Rydberg blockade on a 12-site fragment of the face-centred cubic lattice, at detuning Δ = 0

Among 12 atoms, the blockaded pairs are the path 2–3–…–6, the path 7–8–…–11, 1–3, 1–4, 1–5, 2–7, 2–8, 3–7, 3–8, 3–9, 4–8, 4–9, 4–10, 5–9, 5–10, 5–11, 6–10, 6–11, 8–12, 9–12, 10–12. No such pair may be doubly excited. In units of half the Rabi frequency, H = −Σ σˣᵢ − Δk on the allowed configurations, where k counts excited atoms and Δ = 0. Bound the lowest energy E₀.

Bounds, including those on Hψ/ψ, ⟨k⟩ and the cliques' levels, are rounded outwards (lower ones down, upper ones up). Widths come from the printed bounds.

Keeping the blockade only inside the cliques {1,4}, {2,3,7,8}, {5,6,10,11}, {9,12} enlarges the space, which can only lower the energy. Each clique is then a superatom whose drive grows as √size, with lowest level −√4 = −2 and −√2 > −1.415, so E₀ ≥ −2×2 − 2×1.415 = −6.83.

Off-diagonal elements are ≤ 0, so E₀ ≥ min Hψ/ψ for any ψ > 0 (Barta). The N(k) configurations with k excitations leave at most F(k) atoms free to be excited. Take ψ = 0.58ᵏ. Then Hψ/ψ (last column) is lowest for an excited set that leaves the most free:
k | N | such a set | its free atoms | F | −k/0.58 − 0.58F ≥
0 | 1 | {} | {1…12} | 12 | −6.96
1 | 12 | {1} | {2,6…12} | 8 | −6.37
2 | 39 | {1,2} | {6,9,10,11,12} | 5 | −6.35
3 | 38 | {1,2,6} | {9,12} | 2 | −6.34
4 | 12 | {1,2,6,9} | {} | 0 | −6.9
So this ψ gives E₀ ≥ −6.96. From above, ψ = 0.55ᵏ weights the rows by N×0.3025ᵏ ≈ 1, 3.63, 3.57, 1.05, 0.100. The unrounded weights give ⟨k⟩ ≥ 1.5319, so E₀ ≤ −(2/0.55)⟨k⟩ ≤ −5.57.

Now let ψ be any function of k. Barta gives E₀ ≥ −6.42 if every ratio r(k) = ψ(k+1)/ψ(k) has F(k)r(k) ≤ 6.42 − k/r(k−1). Rounding each down:
  r(0) = 6.42/12 → 0.535
  r(1) = (6.42 − 1/0.535)/8 → 0.5688
  r(2) = (6.42 − 2/0.5688)/5 → 0.5807
  r(3) = (6.42 − 3/0.5807)/2 → 0.6269
and finally 6.42 − 4/0.6269 ≈ 0.039 ≥ 0. This is a tridiagonal eigenproblem with squared off-diagonals (k+1)F(k) = 12, 16, 15, 8. Rayleigh's upper bound replaces F(k) by its mean (k+1)N(k+1)/N(k), giving 12, 2²×39/12 ≈ 13.0, 3²×38/39 ≈ 8.77, 4²×12/38 ≈ 5.05.

Or each excited atom brings its own factor:
atoms | neighbours | factor | true occupation ≈
1, 12 | 1: {3,4,5} | 0.71 | 0.28
2, 6, 7, 11 | 2: {3,7,8} | 0.59 | 0.21
3, 5, 8, 10 | 3: {1,2,4,7,8,9} | 0.39 | 0.03
4, 9 | 4: {1,3,5,8,9,10} | 0.59 | 0.11
Of the 102 configurations, none is worse than the first of these three:
  {1,8,10} excited, none free: −1/0.71 − 2/0.39 ≥ −6.537
  none excited, all free: −2×0.71 − 6×0.59 − 4×0.39 ≥ −6.520
  {1,2,6,9} excited, none free: −1/0.71 − 3/0.59 ≥ −6.494
So E₀ ≥ −6.537, against −6.96 with one factor.

Barta's and Rayleigh's bounds, each optimized separately, with parameters counted after symmetry and widths relative to the 5.8317 that driving provably gains:
  ψ(k), from the two tridiagonal eigenvalues (4 parameters): [−6.4182, −5.6091], 14%
  a factor per excited atom (4 parameters): [−6.5133, −5.8170], 12%
  × a function of k (7 parameters): [−6.0831, −5.8223], 4.5%
  × a factor per free atom (10 parameters): [−5.8906, −5.8308], 1.0%
  × second-neighbour pair factors (15 parameters): [−5.8584, −5.8313], 0.46%
  eigenvector (all 102 configurations): [−5.8318, −5.8317]

Eigenvectors also give E₀ ≥ −5.4223 at Δ = −0.25 and −6.2879 at 0.25. By concavity in Δ, the ground state's ⟨k⟩ lies between 4(5.8317 − 5.4223) = 1.6376 and 4(6.2879 − 5.8317) = 1.8248.